Two bosons on a ring with a well

Two bosons (ħ = m = 1) move in the continuum on a ring of circumference 16, with −8 ≤ x ≤ 8, in the potential v(x) = −0.2χ[−0.25, 0.25], where χ is 1 on its interval and 0 elsewhere. They have the Gaussian repulsion w(r) = 0.5 exp(−r²) along the chord r = (16/π)|sin(πΔx/16)|. E is the lowest level without flux. What does a flux Φ of half a quantum do?

Bounds, including those on one-particle levels, are rounded outwards (lower ones down, upper ones up). Tabulated gaps come from the printed numbers.

The lowest one-particle levels are:
Φ | orbital | free wavenumber | energy to first order in v | certified at least
0 | 1 | 0 | 0 − 0.0062 | −0.0082
0 | 2, 3 | ±(1/8)π | 0.0771 − 0.0063 ± 0.0062 | 0.0645, 0.0770
0 | 4, 5 | ±(1/4)π | 0.3084 − 0.0062 ± 0.0061 | 0.2962, 0.3082
½ | 1, 2 | ±(1/16)π | 0.0193 − 0.0063 ± 0.0062 | 0.0047, 0.0192
Dropping w gives E ≥ −2 × 0.0082 = −0.0164.

A preliminary trial state gives E ≤ 0.02. Bazley's inequality w ≥ P[P(w + c)⁻¹P]⁻¹P − c holds for any projection P and shift c > 0. If P keeps the orbital products with energy under the cutoff 0.02 + c, all others stay at or above 0.02, and a finite matrix gives the bound. For the orbitals (1,1) alone, ⟨w⟩ ≈ 0.060 would become 1/38.23 − 0.02 ≈ 0.006 at c = 0.02. The cutoff 0.04 keeps one state and gives −0.011. The best trial state's main configurations in the first eight orbitals have these uncertified weights.
orbitals | energy | in that matrix's lowest state | in the best trial state
(1,1) | −2 × 0.0082 = −0.0164 | 1.0000 | 0.8975
(2,2) | 2 × 0.0645 = 0.1290 | left out | 0.0479
(3,3) | 2 × 0.0770 = 0.1540 | left out | 0.0312
(1,2) | −0.0082 + 0.0645 = 0.0563 | left out | 0.0199
(4,4) | 2 × 0.2962 = 0.5924 | left out | 0.0015
(5,5) | 2 × 0.3082 = 0.6164 | left out | 0.0013
all others | – | under 0.0005 | 0.0007

Rayleigh–Ritz gives upper bounds, and gaps are relative to w's effect, 0.0297.
c | cutoff | states | lower | upper | gap | time
0.02 | 0.04 | 1 | −0.011 | 0.045 | 189% | 40 ms
0.1 | 0.12 | 3 | 0.002 | 0.041 | 131% | 40 ms
0.3 | 0.32 | 8 | 0.0095 | 0.0160 | 22% | 40 ms
1 | 1.02 | 25 | 0.0127 | 0.0140 | 4.4% | 40 ms
3 | 3.02 | 65 | 0.013248 | 0.013320 | 0.24% | 50 ms
10 | 10.02 | 219 | 0.0132685 | 0.0132700 | 0.0051% | 0.12 s
So 0.0132685 ≤ E ≤ 0.0132700. Even without w, the enclosures of the orbital energies would leave a gap of 1.5×10⁻⁶. The trial state has ⟨w⟩ ≈ 0.0133 and largest natural occupations 1.827, 0.104, 0.063, 0.003.

The same method encloses the other state.
state | bound without w | main orbitals and weight | lower | upper | minus E
lowest level at Φ = ½ | 0.0094 | (1,2), 93% | 0.0474131 | 0.0474147 | [0.0341431, 0.0341462]
The flux raises the ground state by between 0.0341431 and 0.0341462.

Other repulsions give:
w | ground state at Φ = 0 | at Φ = ½ | shift
0.05 exp(−r²) | [−0.01078, −0.01077] | [0.01831, 0.01833] | [0.02908, 0.02911]
0.125 exp(−r²) | [−0.00410, −0.00409] | [0.02900, 0.02901] | [0.03309, 0.03311]
0.25 exp(−r²) | [0.00390, 0.00391] | [0.03985, 0.03987] | [0.03594, 0.03597]
0.75 exp(−r²) | [0.01842, 0.01843] | [0.05170, 0.05171] | [0.03327, 0.03329]